Building the Kantorovich potential of four electrons on 7 sites of a square lattice

A finite lattice model has four electrons, at most one per site. The sites are A (0,0), B (0,1), C (0,2), D (0,3), E (1,3), F (1,4), G (2,4):

  A
  B
  C
  D E
    F G

The gate-screened pair energy 120(1/r − 1/√(r² + 36)) is rounded to w = 100, 65, 41, 35, 24, 22, 20, 16, 13, 11 at squared distances r² = 1, 2, 4, 5, 8, 9, 10, 13, 17, 20. The mean occupations are ρ = A 0.3, B 0.4, C 0.8, D 0.9, E 0.8, F 0.5, G 0.3. A plan is a mixture of configurations (lists of occupied sites) with these means, and V is the least mean repulsion of any plan. No quantum state with these occupations has less.

The pair energies are
    B   C   D   E   F   G
A 100  41  22  20  13  11
B     100  41  35  20  16
C         100  65  35  24
D             100  65  35
E                 100  65
F                     100

Given any potential u on the sites, call a configuration's repulsion minus its sum of u its net energy. If c is the lowest of the 35 net energies, averaging gives V ≥ c + Σ u_i ρ_i. Start from the Hartree potential Σ_{j≠i} w_ij ρ_j, rounded: u = A 118, B 190, C 219, D 226, E 232, F 208, G 162. The lowest is BDEG, with c = 292 − 190 − 226 − 232 − 162 = −518, so V ≥ −518 + 828.2 = 310.2.

If every lowest configuration has at most k electrons in a set S, but ρ(S) > k, raising u on S by δ gains δ(ρ(S) − k), until a fuller configuration ties. Each step scans many sets for an S with a large gain. It lists the configurations that are lowest, then one that ties with them soonest and its present net energy.
1. S = CDE has ρ = 2.5 but gets 2 from BDEG. CDEG has 3 there, at 389 − 219 − 226 − 232 − 162 = −450, so δ = 68. Now u = (118, 190, 287, 294, 300, 208, 162), c = −654, V ≥ 344.2.
2. S = BCDF has ρ = 2.6 but gets 2 from BDEG, CDEG. BCDF has 4 there, at 361 − 190 − 287 − 294 − 208 = −618, so δ = 36/2 = 18. Now u = (118, 208, 305, 312, 300, 226, 162), c = −690, V ≥ 355.
3. S = AEF has ρ = 1.6 but gets 1 from BCDF, BDEG, CDEG. ACDE has 2 there, at 348 − 118 − 305 − 312 − 300 = −687, so δ = 3. Now u = (121, 208, 305, 312, 303, 229, 162), c = −693, V ≥ 356.8.
4. S = EF has ρ = 1.3 but gets 1 from ACDE, BCDF, BDEG, CDEG. BDEF has 2 there, at 361 − 208 − 312 − 303 − 229 = −691, so δ = 2. Now u = (121, 208, 305, 312, 305, 231, 162), c = −695, V ≥ 357.4.
5. S = AFG has ρ = 1.1 but gets 1 from ACDE, BCDF, BDEF, BDEG, CDEG. ACDF has 2 there, at 276 − 121 − 305 − 312 − 231 = −693, so δ = 2. Now u = (123, 208, 305, 312, 305, 233, 164), c = −697, V ≥ 357.6.
6. S = CEF has ρ = 2.1 but gets at most 2 from ACDE, ACDF, BCDF, BDEF, BDEG, CDEG. BCEF has 3 there, at 355 − 208 − 305 − 305 − 233 = −696, so δ = 1. Now u = (123, 208, 306, 312, 306, 234, 164), c = −699, V ≥ 357.7.

The lowest configurations can now be mixed into ρ, and such a plan attains the bound:
probability | configuration | repulsion | sum of u
0.3 | CDEG | 100 + 65 + 24 + 100 + 35 + 65 = 389 | 1088
0.2 | ACDE | 41 + 22 + 20 + 100 + 65 + 100 = 348 | 1047
0.2 | BDEF | 41 + 35 + 20 + 100 + 65 + 100 = 361 | 1060
0.1 | ACDF | 41 + 22 + 13 + 100 + 35 + 65 = 276 | 975
0.1 | BCDF | 100 + 41 + 20 + 100 + 35 + 65 = 361 | 1060
0.1 | BCEF | 100 + 35 + 20 + 65 + 35 + 100 = 355 | 1054
Hence V = 0.3·389 + 0.2·348 + 0.2·361 + 0.1·276 + 0.1·361 + 0.1·355 = 357.7, which is 56.36 below the mean field, Σ_{i<j} w_ij ρ_i ρ_j = 414.06. Relative to that 56.36, the gap was 84% initially, 24% after step 1, 1.6% after step 3 and 0.18% after step 5.

Other starting points would have given:
trial potential | u, rounded | lowest | V ≥ | gap
zero | 0, 0, 0, 0, 0, 0, 0 | ACFG | 224 | 237%
the Fermi–Amaldi potential, 3/4 of Σ_{j≠i} w_ij ρ_j | 89, 142, 164, 170, 174, 156, 122 | ACEG | 298.5 | 105%
the potential of ρ less the one unit of charge nearest the site (its own first) | 66, 130, 199, 216, 212, 158, 99 | BDEG | 338.7 | 34%